Bounds on the strength of the ¹A′ → ¹A″ line of fluorosilane

Fluorosilane, H₃SiF, has Si–F in that order along the threefold axis z, and one H in the yz plane. It has Si–H = 1.49 Å, Si–F = 1.63 Å and ∠HSiF = 109°. Ĥ is the Coulomb Hamiltonian of 14 electrons (12 more are frozen) in 9 orbitals: 5a₁² 6a₁² 2e⁴ 7a₁² 3e⁴ of Hartree–Fock (RHF) in cc-pVDZ, and the lowest 2 of the 4 virtual combinations closest to the STO-3G space. Its rounded integrals define a finite-basis problem, not the continuum one. Energies are in mEh, with totals counted from E(RHF) = −390.162 Eh. The Fock levels are 5a₁ −1577 (90% on F), 6a₁ −769 (43% on F), 2e −655 (89% on F), 7a₁ −632 (44% on F), 3e −490 (64% on H), 8a₁ 379 (66% on Si) and 9a₁ 433 (61% on Si). Percentages are uncertified weights of orbitals on sets of like atoms and, below, of vectors in excitations i → a of the RHF determinant (only the largest are listed). The active orbitals are then relaxed to minimize the mean energy of the two states below (CASSCF), and keep their names.

ψ₀ is the lowest of 302 ¹A′ states and ψ₁ the lowest of 238 ¹A″ states (in Cs), ω above it. In the full point group, either may be one component of a degenerate level. Bound T = |⟨ψ₁|Σx|ψ₀⟩|, with the sum over electrons, in bohr, and this component's oscillator strength f = ⅔ωT² (ω in Eh), given sharp floors under the next level of each symmetry. The trial pairs φ₀, φ₁ start from the determinant with RHF's occupations and its best combination of single excitations (rank 0/1), and are improved by the Ritz method in their Krylov spaces. Bounds are rounded outwards. Widths are taken from the printed bounds; other table entries, intermediate steps and diagnostics use unrounded values.

As an exception, the bounds on f come from the printed ones on T and ω. The sines s₀ and s₁ and the margin e are rounded up, and the percentage after “at least” down.

ψ₁ is 52% 3e → 8a₁ and 44% 3e → 9a₁. The second levels, rounded down and proved by untimed Cholesky factorizations, are β = 354 for ¹A′ (48% 3e → 8a₁) and 495 for ¹A″ (62% 2e → 8a₁). Filling the highest eigenvalues of x in these orbitals, 2.16, 0.67, 0, 0, 0, 0 and 0, with 14 electrons gives ‖Σx‖ ≤ 5.7.

A trial state with mean energy E and spread σ is within an angle tan θ ≤ σ/(β − E) of its target; call the resulting sines s₀ and s₁. Let t = |⟨φ₁|Σx|φ₀⟩|, and let Δ_j = √(‖Σx φ_j‖² − t²) be the size of whatever else the operator makes of φ_j. Splitting each ψ along and across its φ, Cauchy–Schwarz puts T within e = s₁Δ₀ + s₀Δ₁ + s₀s₁‖Σx‖ of t cos θ₀ cos θ₁.

At Krylov 6, tan θ₀ ≤ 5.129/(354 + 8.299) and tan θ₁ ≤ 8.868/(495 − 317.182), so s₀ = 0.0142 and s₁ = 0.0499. There t = 0.2656, Δ₀ = 1.60 (48% 3e → 9a₁ and 40% 3e → 8a₁) and Δ₁ = 1.72 (15% 7a₁ → 8a₁ and 13% 6a₁ → 8a₁). So e = 0.0499×1.60 + 0.0142×1.72 + 0.0142×0.0499×5.7 ≈ 0.109, and T lies between 0.9987×0.2656 − e and 0.2656 + e, in [0.15, 0.38]. Temple's corrections σ²/(β − E) are 0.0726 and 0.442, which put ω in [325.03, 325.56] about E₁ − E₀ = 325.480.
trial pair | dimensions | ms | t | Δ₀ | Δ₁ | s₀ | s₁ | T | ω | f
rank 0/1 | 1/4 | 0.2 | 0.2719 | 1.66 | 2.15 | 0.368 | 0.806 | [0, 4.1] | [95, 407] | [0, 4.6]
Krylov 2 | 2/2 | 0.4 | 0.2656 | 1.60 | 1.79 | 0.134 | 0.450 | [0, 1.6] | [284, 335] | [0, 0.58]
Krylov 4 | 4/4 | 0.6 | 0.2642 | 1.60 | 1.73 | 0.0344 | 0.124 | [0, 0.55] | [322.8, 326.1] | [0, 0.066]
Krylov 6 | 6/6 | 1 | 0.2656 | 1.60 | 1.72 | 0.0142 | 0.0499 | [0.15, 0.38] | [325.03, 325.56] | [0.004, 0.032]
Krylov 8 | 8/8 | 1 | 0.2669 | 1.61 | 1.72 | 0.00507 | 0.0163 | [0.231, 0.303] | [325.413, 325.470] | [0.0115, 0.0200]
Krylov 12 | 12/12 | 2 | 0.2687 | 1.61 | 1.72 | 0.00109 | 0.00547 | [0.258, 0.280] | [325.450, 325.457] | [0.0144, 0.0171]
Krylov 16 | 16/16 | 2 | 0.2695 | 1.61 | 1.72 | 0.000183 | 0.00222 | [0.2656, 0.2734] | [325.454, 325.455] | [0.01530, 0.01622]
Krylov 24 | 24/24 | 3 | 0.2697 | 1.61 | 1.72 | 3.99×10⁻⁶ | 4.74×10⁻⁵ | [0.26959, 0.26977] | [325.454, 325.455] | [0.015769, 0.015791]

At Krylov 24, 92% of e comes from the upper state's angle alone; the upper state is 178 below its β, and the lower one 362. T's interval, of first order in the errors, is 0.067% of its middle wide, while ω's, of second order, is 0.00031%. This space has no diffuse or outer correlating orbitals, so the real line can lie far from the model's. The starting pair gives f = 0.0173, at least 9.5% too high.